Bottom of the lowest band, from local energies, in a hexagonal lattice with space group P31c

A particle in the infinite continuum has H = −∇² + V, where

V = −0.3 C₁ + 0.2 C₂
C₁ = [sin x − sin y − sin(x − y)] sin z
C₂ = sin(2x − y + 2z) − sin(x − 2y − 2z) − sin(x + y − 2z)

The coordinates are the phases bᵢ·r of the cell's reciprocal basis, so ∇² = ∂x² + ∂x∂y + ∂y² + 0.5∂z², with energies in units of ħ²b₁²/2m. Reciprocal vectors G = (h, j, l) have integer entries, and |G|² = h² + hj + j² + 0.5l². Bound the least energy E₀, which is measured from V's mean.

Bounds and percentage ranges are rounded outwards (lower limits down, upper ones up). Percentages come from the printed numbers.

Term by term V ≥ −(0.3×3 + 0.2×3) = −1.5, and subdividing the cell proves V ≥ v = −1.21. To improve on E₀ ≥ −1.21, write H = (∇ + ∇S)†·(∇ + ∇S) + ε, with S real and periodic. Here ε = V + ∇²S − |∇S|² is the local energy of exp(−S). The first term is nonnegative and annihilates exp(−S), so min ε ≤ E₀ ≤ max ε (Barta).

Build S from C₁ and C₂. Each symmetrized wave C below has −∇²C = tC, so its coefficient in ∇Cᵢ·∇Cⱼ is that in CᵢCⱼ times (tᵢ + tⱼ − t)/2.

wave | t | size at most
C₁ | 1.5 | 3
C₂ | 5 | 3
C₃ = cos x + cos y + cos(x − y) | 1 | 3
C₄ = [sin x − sin y − sin(x − y)] cos z | 1.5 | 3
C₅ = cos 2z | 2 | 1
C₆ = cos(2x − y) + cos(x − 2y) + cos(x + y) | 3 | 3
C₇ = [cos x + cos y + cos(x − y)] cos 2z | 3 | 3
C₈ = cos 2x + cos 2y + cos(2x − 2y) | 4 | 3
C₉ = [sin 2x − sin 2y − sin(2x − 2y)] cos z | 4.5 | 3
C₁₀ = cos(2x − y + 2z) + cos(x − 2y − 2z) + cos(x + y − 2z) | 5 | 3
C₁₁ = cos(2x − y − 2z) + cos(x − 2y + 2z) + cos(x + y + 2z) | 5 | 3
C₁₂ = [sin x − sin y − sin(x − y)] cos 3z | 5.5 | 3
C₁₃ = [cos 2x + cos 2y + cos(2x − 2y)] cos 2z | 6 | 3
C₁₄ = sin(3x − 2y + z) − sin(3x − y + z) + sin(2x − 3y − z) − sin(2x + y − z) − sin(x − 3y − z) + sin(x + 2y − z) | 7.5 | 6
C₁₅ = [sin 2x − sin 2y − sin(2x − 2y)] cos 3z | 8.5 | 3
C₁₆ = cos 3x + cos 3y + cos(3x − 3y) | 9 | 3
C₁₇ = cos(2x − y − 4z) + cos(x − 2y + 4z) + cos(x + y + 4z) | 11 | 3
C₁₈ = sin(3x − 2y + 3z) − sin(3x − y + 3z) + sin(2x − 3y − 3z) − sin(2x + y − 3z) − sin(x − 3y − 3z) + sin(x + 2y − 3z) | 11.5 | 6
C₁₉ = cos(4x − 2y + 4z) + cos(2x − 4y − 4z) + cos(2x + 2y − 4z) | 20 | 3

C₁² = 3/4 − (1/2) C₃ − (3/4) C₅ + (1/2) C₆ + (1/2) C₇ − (1/4) C₈ − (1/4) C₁₀ − (1/4) C₁₁ + (1/4) C₁₃, so |∇C₁|² = 9/8 − (1/2) C₃ − (3/8) C₅ + (1/8) C₈ + (1/4) C₁₀ + (1/4) C₁₁ − (3/8) C₁₃
C₁C₂ = (1/2) C₄ − (1/2) C₉ − (1/2) C₁₂ − (1/4) C₁₄ + (1/2) C₁₅ + (1/4) C₁₈, so ∇C₁·∇C₂ = (5/4) C₄ − (1/2) C₉ − (1/4) C₁₂ + (1/8) C₁₄ − (1/2) C₁₅ − (5/8) C₁₈
C₂² = 3/2 + C₁₆ − C₁₇ − (1/2) C₁₉, so |∇C₂|² = 15/2 + (1/2) C₁₆ + (1/2) C₁₇ + (5/2) C₁₉

For S = s₁C₁ + s₂C₂, ε has mean −1.125 s₁² − 7.5 s₂², and its terms include C₁ times −0.3 − 1.5 s₁ and C₂ times 0.2 − 5 s₂.

The coefficients −0.2 and 0.04 would make ∇²S cancel V. Taking just that, S = −0.2 C₁ + 0.04 C₂ gives
ε = −0.057 + 0.02 C₃ + 0.02 C₄ + 0.015 C₅ − 0.005 C₈ − 0.008 C₉ − 0.01 C₁₀ − 0.01 C₁₁ − 0.004 C₁₂ + 0.015 C₁₃ + 0.002 C₁₄ − 0.008 C₁₅ − 0.0008 C₁₆ − 0.0008 C₁₇ − 0.01 C₁₈ − 0.004 C₁₉.
The waves add up to at most 0.40380 in size, so E₀ ≥ −0.4608.

Tuned for the true minimum, S = −0.16 C₁ + 0.041 C₂ gives
ε = −0.0414075 − 0.06 C₁ − 0.005 C₂ + 0.0128 C₃ + 0.0164 C₄ + 0.0096 C₅ − 0.0032 C₈ − 0.00656 C₉ − 0.0064 C₁₀ − 0.0064 C₁₁ − 0.00328 C₁₂ + 0.0096 C₁₃ + 0.00164 C₁₄ − 0.00656 C₁₅ − 0.0008405 C₁₆ − 0.0008405 C₁₇ − 0.0082 C₁₈ − 0.0042025 C₁₉.
Subdivision proves −0.2276 ≤ ε ≤ 0.138 everywhere.

Since min ε is concave in S, it can be maximized numerically, and then proved by subdivision. The listed waves join S in order of their terms' sizes in the last ε above. The shortfall is measured from the upper end of −0.0587 ≤ E₀ ≤ −0.0586, which Ritz's method and a Schur complement give in 408 fully symmetric functions (the ground state is positive, so it has that symmetry).

waves in S | rounded coefficients of C₁, C₂ | E₀ ≥ | relative shortfall | time
C₁ and C₂ | −0.15, 0.040 | −0.2234 | 281% | 65 ms
+ C₄, C₁₈ | −0.17, 0.039 | −0.1553 | 165% | 0.2 s
+ C₃, C₉, C₁₃ | −0.19, 0.039 | −0.1101 | 88% | 0.6 s
+ C₁₀, C₁₁, C₁₂, C₁₅, C₁₉ | −0.20, 0.040 | −0.0878 | 50% | 5.8 s
+ C₅, C₆, C₇, C₈, C₁₄, C₁₆, C₁₇ | −0.20, 0.039 | −0.0738 | 26% | 0.8 s
+ 19 more from the previous row's ε | −0.20, 0.039 | −0.0702 | 20% | 1.3 s

The dual of the first row minimizes the energy over densities subject only to the uncertainty relation ⟨−∇²⟩ ≥ (9/16) ⟨C₁⟩²/⟨9/8 − (1/2) C₃ − (3/8) C₅ + (1/8) C₈ + (1/4) C₁₀ + (1/4) C₁₁ − (3/8) C₁₃⟩ and those for other mixtures of C₁ and C₂. These means are uncertified:

mean of | relaxed density | ground state
C₁ | 0.88 | 0.32
C₂ | −0.61 | −0.12
−∇² | 0.16 | 0.062

Second-order perturbation theory gives −0.3²×(3/4)/1.5 − 0.2²×(3/2)/5 ≈ −0.05700, which is provably too high, by 2.7% to 2.9% of |E₀|.